4 + 4 unequal charges on the sphere S² with the long-range repulsion −r

8 classical particles lie on the unit sphere in ℝ³: 4 of kind A with charge q = 1 and 4 of kind B with charge q = 2. A pair at chord distance r has the energy qq′ times −r. Enclose the lowest total energy E₀.

Bounds are rounded outwards (lower ones down, upper ones up). Unless stated otherwise, gaps come from the printed bounds.

With t = x·y = 1 − r²/2, two unit charges have f(t) = −(2 − 2t)^(1/2). The zonal polynomials of S² are P₁ = t, P₂ = (3t² − 1)/2, P₃ = (5t³ − 3t)/2, P₄ = (35t⁴ − 30t² + 3)/8, … By the addition theorem, Σ_ij z_i z_j P_k(t_ij) ≥ 0 for any weights z.

First take z = q. Then any h = Σ c_k P_k ≤ f with c₁, c₂, … ≥ 0 gives E₀ ≥ [144c₀ − 20h(1)]/2, as Σq = 12 and Σq² = 20. That is the Delsarte–Yudin problem for M = 36/5 ≈ 7.2 equal particles. If their low multipoles vanished, a particle's partners would have Σ t^j = M⟨t^j⟩ − 1, with the uniform average ⟨t^j⟩, that is −1, 1.4, −1, 0.44, … The best h of degree m touches f at the nodes t of their Gauss or Radau rule, with weights w, and proves 10 Σ w f. The table uses the unrounded t and w.
m | t (w) | f(t) | lower bound
1 | −5/31 (6.2) | −1.524 | −94.49
2 | −1 (1.37), 1/13 (4.83) | −2.000, −1.359 | −93.036
3 | −0.784 (2.11), 0.159 (4.09) | −1.889, −1.297 | −92.873

A single h touches f at the same t for all pairs, whatever their charges. Instead give pairs of the kinds a and b their own h_ab = c_ab + Σ G_k[a, b] P_k ≤ f. If the matrices G_k are positive semidefinite, each multipole term T_k = ½ Σ_ij q_i q_j G_k[a_i, a_j] P_k(t_ij) is nonnegative, and E is a constant plus Σ_pairs qq′(f − h_ab) + Σ T_k. A certificate of degree 3, checked in interval arithmetic, is
h_AA = −1.34813 + 0.77 P₁ + 0.1478 P₂ + 0.0423 P₃
h_AB = −1.35484 + 0.7453 P₁ + 0.1204 P₂ + 0.022 P₃
h_BB = −1.36525 + 0.7214 P₁ + 0.0981 P₂ + 0.0115 P₃
The G_k pass an exact positivity test, with determinants 5.9×10⁻⁶, 3.0×10⁻⁶, 2.5×10⁻⁶. The constant is qq′c_ab for each pair, less ½q² Σ_k G_k[a, a] for each particle:
E₀ ≥ 6 × (−1.34813) + 32 × (−1.35484) + 24 × (−1.36525) − 2 × 0.9601 − 8 × 0.831 = −92.77786.

Semidefinite programs give the best certificates. The middle columns are the dual optimum's nearest shell with at least 0.05 partners, as t (partners), and are uncertified.
degree | A around A | A around B | B around B | lower bound | seconds
1 | −0.016 (3) | −0.125 (4) | −0.246 (3) | −94.44 | 0.08
2 | 0.303 (2.94) | 0.128 (2.71) | −0.072 (2.68) | −92.974 | 0.1
3 | 0.527 (1.68) | 0.207 (2.58) | −0.06 (2.42) | −92.7764 | 0.2
4 | 0.509 (1.84) | 0.213 (2.45) | −0.053 (2.47) | −92.7754 | 0.1
7 | 0.5 (1.87) | 0.216 (2.4) | −0.029 (2.36) | −92.76807 | 0.2
14 | 0.5 (1.88) | 0.216 (2.39) | −0.028 (2.36) | −92.76782 | 0.3

The best of 800 numerical descents (point group D2d) has its nearest pairs in these ranges (up to four in a row).
pairs | t (partners) | energy of all such pairs
A around A | 0.51 (1), −0.75 (2) | −9.47712
A around B | 0.26 to 0.22 (3), −0.7 (1) | −44.46386
B around B | −0.07 (2), −0.87 (1) | −38.82327
So −92.76782 ≤ E₀ ≤ −92.76425. Relative to the correlation energy (the 10.10 saved over random positions), the gap is 1.1% with a single h of degree 3, and with matrices 17% at degree 1, 2.1% at 2, 0.12% at 3, 0.11% at 4, 0.038% at 7 and 0.035% at 14.

From unrounded values, the last gap comes from f − h on AA pairs (50%), f − h on BB pairs (27%), f − h on AB pairs (14%), T₁₀ (5%) and other terms, each no larger (4% in all). In the degree-14 certificate, the top eigenvectors of G₁, G₂, …, times the charges, weight a B 1.93, 1.58, 0.9 times as much as an A, against the charge ratio 2.